Positive kernels for the spin-½ chain with Ising couplings 1/r³ and short-range XX bonds

Each site n ∈ ℤ has a spin Sₙ of length ½ (ħ = 1), and

H = Σₙ Σᵣ J(r) SᶻₙSᶻₙ₊ᵣ + Σₙ [0.25 (SˣₙSˣₙ₊₁ + SʸₙSʸₙ₊₁)],

with J(r) = 1/r³ for every r ≥ 1. Bound the ground-state energy per site, e, with no cut-off on the range.

Bounds are rounded outwards (lower ones down, upper ones up), and each term of a lower bound, such as the self-energy, is rounded down. Gaps and percentages come from the printed numbers.

For a block of ℓ adjacent spins with total spin T, let Q(ℓ) = (Tᶻ)² ≥ 0. Summed over positions, it holds each pair at distance r < ℓ with weight 2(ℓ − r), and each (Sᶻₙ)² with weight ℓ. Since J = 1, 1/8, 1/27, 1/64, 1/125, 1/216, … is convex, the numbers a(ℓ) = [J(ℓ − 1) − 2J(ℓ) + J(ℓ + 1)]/2 are positive: a(4) ≈ 0.00689, a(5) ≈ 0.00213, a(6) ≈ 0.000828, a(7) ≈ 0.000376, …. Per site, the sum of a(ℓ)Q(ℓ) over ℓ ≥ 4 is ½G(0) (Sᶻₙ)² + Σᵣ G(r) SᶻₙSᶻₙ₊ᵣ, where G equals J for r ≥ 3 and continues inwards along a straight line, G(2) = 101/1728, G(1) = 23/288 and G(0) = 175/1728. G is called a positive kernel because this operator is nonnegative. Odd blocks have half-integer spin and Q ≥ 1/4, so it is even at least (1/4)[a(5) + a(7) + …] ≥ 0.0006.

Taking that operator out of H leaves J − G = 265/288 at r = 1 and 115/1728 at r = 2, the short-range terms, and the self-energy −(175/3456) (Sᶻₙ)² = −175/13824. Apart from that constant, this is the sum of the translates of

K = (265/576) (Sᶻ₁Sᶻ₂ + Sᶻ₂Sᶻ₃) + (115/1728) Sᶻ₁Sᶻ₃ + (1/8) (Sˣ₁Sˣ₂ + Sʸ₁Sʸ₂ + Sˣ₂Sˣ₃ + Sʸ₂Sʸ₃),

and so at least K's lowest level per site. The sectors of K begin at −0.2473 for total Sᶻ = ±½ (3 states) and 1705/6912 ≈ 0.247 for ±3/2 (1). So e ≥ −0.2473 − 0.0127 + 0.0006 = −0.2594.

A matrix-product state of bond dimension 24, with blocks of over 49 spins bounded piecewise by Cauchy–Schwarz, gives e ≤ −0.2443. It has ⟨Q(4)⟩ = 0.05, ⟨Q(5)⟩ = 0.25, ⟨Q(6)⟩ = 0.05, ⟨Q(7)⟩ = 0.25 and ⟨Q(12)⟩ = 0.05. Its Σ a(ℓ)[⟨Q(ℓ)⟩ − min Q(ℓ)] over 4 ≤ ℓ ≤ 49 is 0.00038, which is 3% of the gap from −0.2443 down to −0.2594.

Using only blocks with ℓ ≥ 6 gives G(0), …, G(4) ≈ 0.0249, 0.0215, 0.0181, 0.0147, 0.01137, so J − G ≈ 0.9785, 0.1069, 0.0223, 0.0043. Sharing each remaining term unevenly among its copies on five spins gives

K = 0.1 Sᶻ₁Sᶻ₂ + 0.38925 Sᶻ₂Sᶻ₃ + 0.38925 Sᶻ₃Sᶻ₄ + 0.1 Sᶻ₄Sᶻ₅ + 0.1069 Sᶻ₂Sᶻ₄ + 0.01115 Sᶻ₁Sᶻ₄ + 0.01115 Sᶻ₂Sᶻ₅ + 0.0043 Sᶻ₁Sᶻ₅ + 0.05 (Sˣ₁Sˣ₂ + Sʸ₁Sʸ₂) + 0.075 (Sˣ₂Sˣ₃ + Sʸ₂Sʸ₃) + 0.075 (Sˣ₃Sˣ₄ + Sʸ₃Sʸ₄) + 0.05 (Sˣ₄Sˣ₅ + Sʸ₄Sʸ₅).

The sectors of K begin at −0.2457 for total Sᶻ = ±½, −0.137 for ±3/2 and 0.278 for ±5/2. So e ≥ −0.2457 − 0.0032 (self-energy) + 0.0001 (odd blocks) − 0.0001 (rounding of the couplings) = −0.2489.

Below, couplings that fit in a cluster are bounded by minimizing over density matrices with equal left and right marginals. The longer ones are each set to their least value, −0.25 J(r), or absorbed in a kernel that equals J at those distances. It is the straight line, or an optimized one that may hold any squares of weighted sums of 25 adjacent spins and reweight the odd blocks. A gap is the distance to −0.2443 as a fraction of |e| ≈ 0.2443.

spins | ΣJ beyond the cluster | bond by bond | gap | straight line | gap | optimized | gap | its time
3 | 0.077 | −0.274 | 12% | −0.2593 | 6.1% | −0.2593 | 6.1% | 0.1 s
4 | 0.040 | −0.272 | 11% | −0.2593 | 6.1% | −0.2593 | 6.1% | 0.2 s
5 | 0.024 | −0.2537 | 3.8% | −0.2486 | 1.8% | −0.2486 | 1.8% | 0.2 s
6 | 0.016 | −0.2535 | 3.8% | −0.2486 | 1.8% | −0.2486 | 1.8% | 0.3 s
7 | 0.012 | −0.2485 | 1.7% | −0.2459 | 0.65% | −0.2459 | 0.65% | 0.5 s
8 | 0.0088 | −0.2484 | 1.7% | −0.2459 | 0.65% | −0.2459 | 0.65% | 4 s

Altogether −0.2459 ≤ e ≤ −0.2443. The lower bound comes from the table's optimized entry for seven spins, by a separate certificate that is not printed. On eight spins the optimized kernel leaves a gap of 0.0016, 2.6 times smaller than the 0.0041 from bounding far bonds one by one. The kernels there, and the uncertified means of SᶻₙSᶻₙ₊ᵣ, are:

r | J | straight-line G | optimized G | mean with the optimized G | in the trial state
0 | – | 0.0066 | 0.0072 | – | –
1 | 1.0 | 0.0060 | 0.0067 | −0.224 | −0.228
2 | 0.13 | 0.0054 | 0.0063 | 0.198 | 0.206
3 | 0.037 | 0.0049 | 0.0056 | −0.197 | −0.205
4 | 0.016 | 0.0043 | 0.0049 | 0.195 | 0.204
5 | 0.0080 | 0.0037 | 0.0042 | −0.197 | −0.204
6 | 0.0046 | 0.0031 | 0.0034 | 0.198 | 0.204
7 | 0.0029 | 0.0025 | 0.0027 | −0.224 | −0.204